Is there a complete gap above band 4 of a body-centred tetragonal lattice with space group I4/mcm?

An atom in the infinite continuum has H = −∇² + V with

V = −5 (sin 2x sin y cos z − sin x sin 2y cos z).

The coordinates are the phases bᵢ·r of the conventional cell's reciprocal basis, so ∇² = ∂x² + ∂y² + 0.75∂z², with energies in units of ħ²b₁²/2m. Reciprocal vectors G = (h, j, l) have integer entries with h + j + l even, and |G|² = h² + j² + 0.75l². Bound Δ = min E₅(k) − max E₄(k), over the whole Brillouin zone of the primitive cell.

Bounds are rounded outwards (lower ones down, upper ones up), and squared distances are rounded up. Percentages and bounds on Δ come from the printed numbers, unless marked “before rounding” or “by slope”.

Term by term V ≥ −(5×2) = −10, and subdividing the cell proves V ≥ v = −7.7.

Symmetry and time reversal leave 1/16 of the zone, a polyhedron with corners Γ = (0, 0, 0), (1/2, 1/2, 0), (1/2, 1/2, 1/2), (0, 0, 1), (7/8, 0, 0), (1/8, 0, 1), (7/8, 1/8, 0) and (1/8, 1/8, 1), where |k|² ≤ 25/32. Plane waves up to a cutoff give upper bounds. On the rest H(k) ≥ d(G) = (|G| − |k|max)² − 7.7. If every d exceeds 1, subtracting Σ V|G⟩⟨G|V/(d − 1) over them (Schur) gives a lower matrix, whose levels below 1 are lower bounds at every k. Where a coarse search puts the edges, the two matrices give:

G² up to | waves | least d | E₄ at Γ | E₅ at (0, 0, 1)
5 | 27 | (√5.75 − 0.884)² − 7.7 ≈ −5.4 | ≤ 0.02, no lower bound | ≤ 0.76, no lower bound
8 | 63 | (√9.75 − 0.884)² − 7.7 ≈ −2.7 | ≤ −0.43, no lower bound | ≤ 0.55, no lower bound
14 | 145 | (√15.75 − 0.884)² − 7.7 ≈ 1.8 | [−1.38, −0.85] | [0.10, 0.27]
23.75 | 305 | (√25.75 − 0.884)² − 7.7 ≈ 9.9 | [−0.932, −0.905] | [0.2361, 0.2440]
32 | 471 | (√34 − 0.884)² − 7.7 ≈ 16.8 | [−0.9161, −0.9129] | [0.23989, 0.24035]

With 471 waves, the symmetry points and corners show that Δ ≤ 0.25 + 0.92 = 1.17:

k | levels for V = 0 | lower bands, roughly | E₄ | E₅
Γ | 0, 7/4 (×8) | −1.4, −1.0, −0.9 | [−0.92, −0.91] | [0.94, 0.95]
(1/2, 0, 1/2) | 7/16 (×2), 23/16 (×4) | −1.2, −1.2, −1.0 | [−0.96, −0.95] | [0.82, 0.83]
(1/2, 1/2, 0) | 1/2 (×2), 5/4 (×4) | −1.2, −1.0, −1.0 | [−0.94, −0.92] | [0.57, 0.58]
(1/2, 1/2, 1/2) | 11/16 (×4), 35/16 (×4) | −1.1, −1.1, −1.0 | [−1.00, −0.99] | [0.93, 0.95]
(0, 0, 1) | 3/4 (×2), 1 (×4) | −1.1, −1.1, −1.0 | [−1.02, −1.00] | [0.23, 0.25]
(7/8, 0, 0) | 0.77 (×3), 1.02 (×2) | −1.1, −1.1, −1.0 | [−1.00, −0.98] | [0.25, 0.26]
(7/8, 1/8, 0) | 25/32 (×4), 41/32 (×2) | −1.1, −1.1, −1.0 | [−0.98, −0.97] | [0.26, 0.27]

In between, use that H(k) − |k|² is affine in k. Cut the domain into five cells and freeze the four lowest states of each centre. Their top Ritz value is at least E₄ and convex in k, so the corners prove E₄ ≤ −0.48:

corners | top Ritz value there
Γ, (0, 0, 1), (1/8, 0, 1), (1/8, 1/8, 1) | −0.49, −0.96, −0.95, −0.92
Γ, (1/2, 1/2, 0), (1/2, 1/2, 1/2), (7/8, 1/8, 0) | −0.50, −0.85, −0.80, −0.69
Γ, (1/2, 1/2, 1/2), (1/8, 0, 1), (1/8, 1/8, 1) | −0.52, −0.66, −0.84, −0.86
Γ, (1/2, 1/2, 1/2), (7/8, 0, 0), (1/8, 0, 1) | −0.57, −0.80, −0.50, −0.53
Γ, (1/2, 1/2, 1/2), (7/8, 0, 0), (7/8, 1/8, 0) | −0.48, −0.68, −0.80, −0.83

For E₅, cut the domain afresh, and in each cell add to the lower matrix a large multiple of the projector on the centre's four lowest states. That has rank four, so the least eigenvalue μ is still at most E₅. For any point c, μ − |k − c|² is concave in k, so its least value at the corners bounds the whole cell. With rounded entries this gives E₅ ≥ −0.28:

corners | μ there | c | squared distance to c | least difference
Γ, (0, 0, 1), (1/8, 0, 1), (1/8, 1/8, 1) | 0.58, 0.16, 0.17, 0.18 | (0.02, 0.02, 0.78) | 0.46, 0.04, 0.05, 0.06 | 0.12
Γ, (1/2, 1/2, 0), (1/2, 1/2, 1/2), (7/8, 1/8, 0) | 0.92, 0.55, 0.78, 0.24 | (0.82, 0.12, 0) | 0.69, 0.25, 0.44, 0.01 | 0.23
Γ, (1/2, 1/2, 1/2), (1/8, 0, 1), (1/8, 1/8, 1) | 0.63, 0.81, 0.10, 0.12 | (0.11, 0, 0.85) | 0.56, 0.50, 0.02, 0.04 | 0.07
Γ, (1/2, 1/2, 1/2), (7/8, 0, 0), (1/8, 0, 1) | 0.77, 0.88, 0.13, −0.02 | (0.46, 0, 0.56) | 0.45, 0.26, 0.41, 0.26 | −0.28
Γ, (1/2, 1/2, 1/2), (7/8, 0, 0), (7/8, 1/8, 0) | 0.91, 0.73, 0.23, 0.24 | (0.83, 0.02, 0.02) | 0.69, 0.52, 0.01, 0.02 | 0.21

Conversely, E₄ ≥ −0.9161 at Γ and E₅ ≤ 0.24035 at (0, 0, 1), so Δ ≤ 1.15645. The slack is the distance to that, as a share of its size. Now bisect the worst cell repeatedly, each half keeping its parent's bound if that is better. Here the corner values and distances aren't rounded. For comparison, the last column uses only that √(E + 7.7) has slope at most 1 in k, with at least as many cells.

cells | max E₄ ≤ | min E₅ ≥ | Δ ≥ | slack | time | Δ ≥, by slope
5 + 5 | −0.48 | −0.28 | 0.20 | 83% | 0.8 s | −5.74
8 + 8 | −0.50 | 0.09 | 0.59 | 49% | 1.5 s | −4.89
40 + 40 | −0.79 | 0.21 | 1.00 | 14% | 8.9 s | −2.24
200 + 200 | −0.890 | 0.239 | 1.129 | 2.4% | 43 s | −0.68
800 + 200 | −0.9122 | 0.2398 | 1.1520 | 0.38% | 69 s | 0.16

So 1.1520 ≤ Δ ≤ 1.15645, and the gap is complete. Before rounding, the cutoff's uncertainty in the two levels behind the upper bound makes up 82% of this interval. Discarding the cells whose bounds rule them out puts the minimum within 0.045 of (0, 0, 1), up to symmetry.

The same proof at other depths gives:

V scaled by | max E₄ | min E₅ | Δ
0.25 | [1.41, 1.43] | [0.86, 0.87] | [−0.57, −0.54]
0.5 | [0.79, 0.81] | [0.63, 0.64] | [−0.18, −0.15]
0.75 | [0.00, 0.02] | [0.48, 0.49] | [0.46, 0.49]
1 | [−0.9161, −0.9122] | [0.2398, 0.24035] | [1.1520, 1.15645]

The gap opens between 0.5 and 0.75 times this depth.